Certifying the spin gap of a 12-site piece of the triangular lattice in the Hubbard model

The sites, with one orbital each, lie on a triangular grid:

   1
 2   3   4   5   6
       7   8   9
        10  11
          12

The 21 nearest-neighbour bonds are 1–2–3–4–5–6, 7–8–9, 10–11–12, 1–3, 3–7, 4–7, 4–8, 5–8, 5–9, 6–9, 7–10, 8–10, 8–11, 9–11 and 10–12. The Hamiltonian is H = −t Σ hᵢⱼ + Σ εᵢnᵢ + U Σ nᵢ↑nᵢ↓, where hᵢⱼ = Σσ (c†ᵢσ cⱼσ + h.c.) hops along a bond. Here t = 1 and U = 2, so energies are in units of t. The site energy εᵢ is −2 on sites 4 and 7, and 0 elsewhere.

For 12 electrons in this finite lattice model, E(S) is the lowest energy with total spin S. Which spin lies lowest, and by how much?

Bounds are rounded outwards (lower ones down, upper ones up). Gaps and percentages come from the rounded numbers.

The one-electron levels are −4.765, −2.709, −2.144, −1.647, −0.858, 0.106, 0.628, 1, 1.218, 1.459, 1.784 and 1.926, so 12 free electrons close a shell below a gap of 0.522. Site by site, the frontier orbitals are (0.09, 0.09, −0.10, −0.09, −0.12, −0.56, −0.09, 0.48, 0.18, −0.12, 0.18, −0.56) at 0.106 and (0.21, 0.21, −0.33, −0.10, 0.43, −0.03, −0.10, 0.27, −0.41, 0.43, −0.41, −0.03) at 0.628. The table has the first four of the seven possible spins.

S | multiplets | free electrons | E(S) ≤ (Lanczos vector)
0 | 226,512 | −24.03 | −17.852
1 | 382,239 | −23.51 | −17.675
2 | 196,625 | −21.65 | −16.564
3 | 44,044 | −18.79 | −14.659

The trial states suggest Δ = E(1) − E(0) ≈ 0.177, but a positive lower bound on Δ needs a lower bound on E(1) above −17.852. We minimize ⟨H⟩ over moments for which ⟨A†B⟩ is a positive semidefinite matrix, and verify the dual solution in interval arithmetic. The sector enters as ⟨A†Z⟩ = 0 for Z = Σnᵢ − 12 and the total Sᶻ − S and S⁺, which annihilate a multiplet's top state. Moments are averaged over the four permutations of the sites that preserve H. Rung 0 draws A and B from 1, cᵢσ, nᵢ, nᵢ↑nᵢ↓, cᵢ↑cᵢ↓ and the spins Sᵢ, and each later rung adds a family, all together with adjoints, spin-rotated images and i ↔ j.

rung | added | moments | seconds | E(0) ≥ | E(1) ≥ | Δ ≥ | Δ ≤
0 | – | 233 and 422 | 0.3 | −21.555 | −21.422 | −3.570 | 3.880
1 | nᵢ↓cᵢ↑ on the 12 sites | 324 and 604 | 0.5 | −18.659 | −18.270 | −0.418 | 0.984
2 | Sᶻᵢcⱼ↑ + S⁻ᵢcⱼ↓ on the 21 bonds | 1002 and 2046 | 5.0 | −18.128 | −17.893 | −0.041 | 0.453
3 | nᵢcⱼ↑ on the 21 bonds | 2138 and 4374 | 33 | −18.076 | −17.836 | 0.016 | 0.401

Rung 3 is the first to prove Δ > 0, and the last bracket is 218% as wide as the expected gap. For the other spins, rung 1 without the condition on S⁺ gives E(S) ≥ −17.134 for all S ≥ 2. So the ground state is a singlet, and these bounds put every other spin at least 0.016 higher. The differences of each rung's two lower bounds, 0.389, 0.235 and 0.240 from rung 1 on, are only estimates. At rung 2, a rotation-invariant mixture with only ⟨S²⟩ ≥ 2 has 1002 moments and gives E(1) ≥ −18.132, a loss of 0.239. Keeping Sᶻ = 1 but dropping the condition on S⁺ gives −17.893, with no loss at these digits.

Some uncertified moments at rung 3, beside the symmetry-averaged trial states', are:

moment | S = 0, optimum | S = 0, trial | S = 1, optimum | S = 1, trial
⟨Sᶻ₁⟩ | 0.000 | 0.000 | 0.037 | 0.024
⟨Sᶻ₃⟩ | 0.000 | 0.000 | 0.093 | 0.106
⟨Sᶻ₄⟩ | 0.000 | 0.000 | 0.008 | −0.014
⟨Sᶻ₅⟩ | 0.000 | 0.000 | 0.087 | 0.094
⟨Sᶻ₆⟩ | 0.000 | 0.000 | 0.164 | 0.170
⟨Sᶻ₈⟩ | 0.000 | 0.000 | 0.141 | 0.159
⟨Sᶻ₉⟩ | 0.000 | 0.000 | 0.087 | 0.094
⟨h₁₂⟩ | 1.457 | 1.433 | 1.462 | 1.531
⟨h₁₃⟩ | 0.989 | 1.090 | 0.898 | 0.892
⟨h₃₄⟩ | 0.729 | 0.684 | 0.753 | 0.754
⟨h₄₅⟩ | 0.902 | 0.909 | 0.875 | 0.874
⟨h₄₇⟩ | 0.004 | −0.064 | 0.072 | 0.011
⟨h₄₈⟩ | 0.522 | 0.555 | 0.516 | 0.511
⟨h₅₆⟩ | 1.100 | 1.331 | 0.959 | 0.979
⟨h₅₈⟩ | 0.470 | 0.228 | 0.702 | 0.709
electrons per orbital at 0.106 | 1.495 | 1.791 | 1.038 | 0.999
electrons per orbital at 0.628 | 0.447 | 0.140 | 0.941 | 0.981
electrons per orbital at 1.000 | 0.064 | 0.034 | 0.106 | 0.052
electrons per orbital at 1.218 | 0.097 | 0.080 | 0.121 | 0.081

For other values of U the first rungs give these lower bounds on Δ.

U | E(0) ≤ | E(1) ≤ | difference | rung 1 | rung 2
−8 | −61.106 | −56.227 | 4.879 | 2.827 | 3.341
−2 | −31.637 | −30.511 | 1.126 | 0.685 | 0.824
1 | −20.758 | −20.432 | 0.326 | 0.179 | 0.264
4 | −13.337 | −13.275 | 0.062 | −1.782 | −0.671
8 | −8.989 | −8.832 | 0.157 | −2.510 | −0.820
16 | −6.520 | −6.431 | 0.089 | −1.858 | −0.395